Temple and Schur bounds for Mn₅ as a trigonal bipyramid without equatorial bonds

Sites 1, 2, 3, 5 are Mn⁴⁺ (s = 3/2); site 4 is Mn³⁺ (s = 2). H = Σ J Sᵢ·Sⱼ over 6 bonds (model values, cm⁻¹):
J = 60 on 1–4, 2–4
J = 50 on 3–4
J = 10 on 1–5, 2–5, 3–5
Bound E(S), the lowest energy of total spin S, and find the ground state's spin.

Bounds are rounded outwards (lower ones down, upper ones up), and the squared elements w and the terms of Schur's sum are rounded up. Errors and differences come from the printed numbers.

With S(…) summing spins, H is H₀ = 60 S(1,2,3)·S₄ + 10 S(1,2,3,4)·S₅ plus V = −10 S₃·S₄ − 10 S₄·S₅. If S(1,3), S(1,2,3) and S(1,2,3,4) have spins a, b and c, H₀ has Kambe's levels ε = −30 b(b+1) + 25 c(c+1) + 5 S(S+1) − 198.75. Piece by piece,
  −10 S₃·S₄ ≥ −10×(3/2)×2 = −30
  −10 S₄·S₅ ≥ −10×2×(3/2) = −30
So V ≥ −30 − 30 = −60.

By Weyl, a sector's nth level is at least its nth ε − 60; ρ is this bound for n = 2. Its first Kambe state has ⟨H⟩ = η ≥ E, where each bond of V adds J × projection factors × the dot product of the groups it joins. V's squared elements w to other states follow from 6j symbols, and only nonzero ones are listed. Temple gives E ≥ η − Σw/(ρ − η) if η < ρ. The Schur complement gives E ≥ L if L < ρ and Σ w/(ε − 60 − L) ≤ η − L.

S = 1, 30 multiplets: (a, b, c) = (3, 9/2, 5/2) at ε = −712.5, (2, 7/2, 3/2) at −567.5, (3, 7/2, 3/2) at −567.5, (2, 7/2, 5/2) at −442.5, …
  η = −712.5 − 10×(1/3)×(−11) − 10×(−4/7)×(−21/4) = −4235/6, between −705.83334 and −705.83333, and ρ = −627.5.
  To (2, 7/2, 5/2) at −442.5: w = 10²×25/24 < 104.17
  To (3, 7/2, 5/2) at −442.5: w = 10²×25/72 < 34.723
  Temple: E ≥ −705.83334 − 138.893/78.33333 ≥ −707.607.
  Schur: L = −706.515 works, as 104.17/204.015 + 34.723/204.015 ≤ 0.5106 + 0.1702 = 0.6808 ≤ 0.68166.

S = 2, 40 multiplets: (a, b, c) = (3, 9/2, 5/2) at ε = −692.5, (2, 7/2, 3/2) at −547.5, (3, 7/2, 3/2) at −547.5, (3, 9/2, 7/2) at −517.5, …
  η = −692.5 − 10×(1/3)×(−11) − 10×(−4/7)×(−13/4) = −28325/42, between −674.40477 and −674.40476, and ρ = −607.5.
  To (3, 9/2, 7/2) at −517.5: w = 10²×132/49 < 269.39
  To (2, 7/2, 5/2) at −422.5: w = 10²×25/24 < 104.17
  To (3, 7/2, 5/2) at −422.5: w = 10²×25/72 < 34.723
  Temple: E ≥ −674.40477 − 408.283/66.90476 ≥ −680.508.
  Schur: L = −677.802 works, as 269.39/100.302 + 104.17/195.302 + 34.723/195.302 ≤ 2.68579 + 0.53338 + 0.1778 = 3.39697 ≤ 3.39723.

S = 3, 39 multiplets: (a, b, c) = (3, 9/2, 5/2) at ε = −662.5, (2, 7/2, 3/2) at −517.5, (3, 7/2, 3/2) at −517.5, (3, 9/2, 7/2) at −487.5, …
  η = −662.5 − 10×(1/3)×(−11) − 10×(−4/7)×(−1/4) = −26345/42, between −627.26191 and −627.2619, and ρ = −577.5.
  To (3, 9/2, 7/2) at −487.5: w = 10²×495/98 < 505.11
  To (2, 7/2, 5/2) at −392.5: w = 10²×25/24 < 104.17
  To (3, 7/2, 5/2) at −392.5: w = 10²×25/72 < 34.723
  Temple: E ≥ −627.26191 − 644.003/49.7619 ≥ −640.204.
  Schur: L = −633.876 works, as 505.11/86.376 + 104.17/181.376 + 34.723/181.376 ≤ 5.84781 + 0.57434 + 0.19145 = 6.6136 ≤ 6.61409.

S = 4, 31 multiplets: (a, b, c) = (3, 9/2, 5/2) at ε = −622.5, (3, 9/2, 7/2) at −447.5, (2, 7/2, 5/2) at −352.5, (3, 7/2, 5/2) at −352.5, …
  η = −622.5 − 10×(1/3)×(−11) − 10×(−4/7)×(15/4) = −23705/42, between −564.40477 and −564.40476, and ρ = −507.5.
  To (3, 9/2, 7/2) at −447.5: w = 10²×495/98 < 505.11
  To (2, 7/2, 5/2) at −352.5: w = 10²×25/24 < 104.17
  To (3, 7/2, 5/2) at −352.5: w = 10²×25/72 < 34.723
  Temple: E ≥ −564.40477 − 644.003/56.90476 ≥ −575.722.
  Schur: L = −572.984 works, as 505.11/65.484 + 104.17/160.484 + 34.723/160.484 ≤ 7.71349 + 0.6491 + 0.21637 = 8.57896 ≤ 8.57923.

Diagonalization certifies −706.34041 ≤ E(1) ≤ −706.34040. Errors from that upper end, relative to η − E ≈ −705.83333 + 706.3404 = 0.50707, with Schur and Ritz keeping the lowest Kambe states exactly:
  Weyl: ≥ −772.5 (13047%)
  Temple: ≥ −707.607 (250%)
  1 state: ≥ −706.515 (34%), ≤ −705.83333 (100%)
  3 states: ≥ −706.520 (35%), ≤ −705.83333 (100%)
  5 states: ≥ −706.34070 (0.059%), ≤ −706.3388 (0.32%)
  11 states: ≥ −706.34071 (0.061%), ≤ −706.3388 (0.32%)
  18 states: ≥ −706.34041 (<0.01%), ≤ −706.34040 (<0.01%)
Schur's bound holds at every size, but need not rise with it.
Second-order perturbation theory, −705.83333 − 104.17/270 − 34.723/270 ≈ −706.3477, is too low by 1.4% of η − E.

For other spins Weyl gives E(0) ≥ −637.5 from (2, 7/2, 3/2), E(5) ≥ −457.5 from (3, 9/2, 7/2), E(6) ≥ −172.5 from (3, 9/2, 9/2), and no less for the rest. So S = 1 is lowest, by between −677.802 + 706.3404 = 28.5384 and −674.40476 + 706.34041 = 31.93565 cm⁻¹.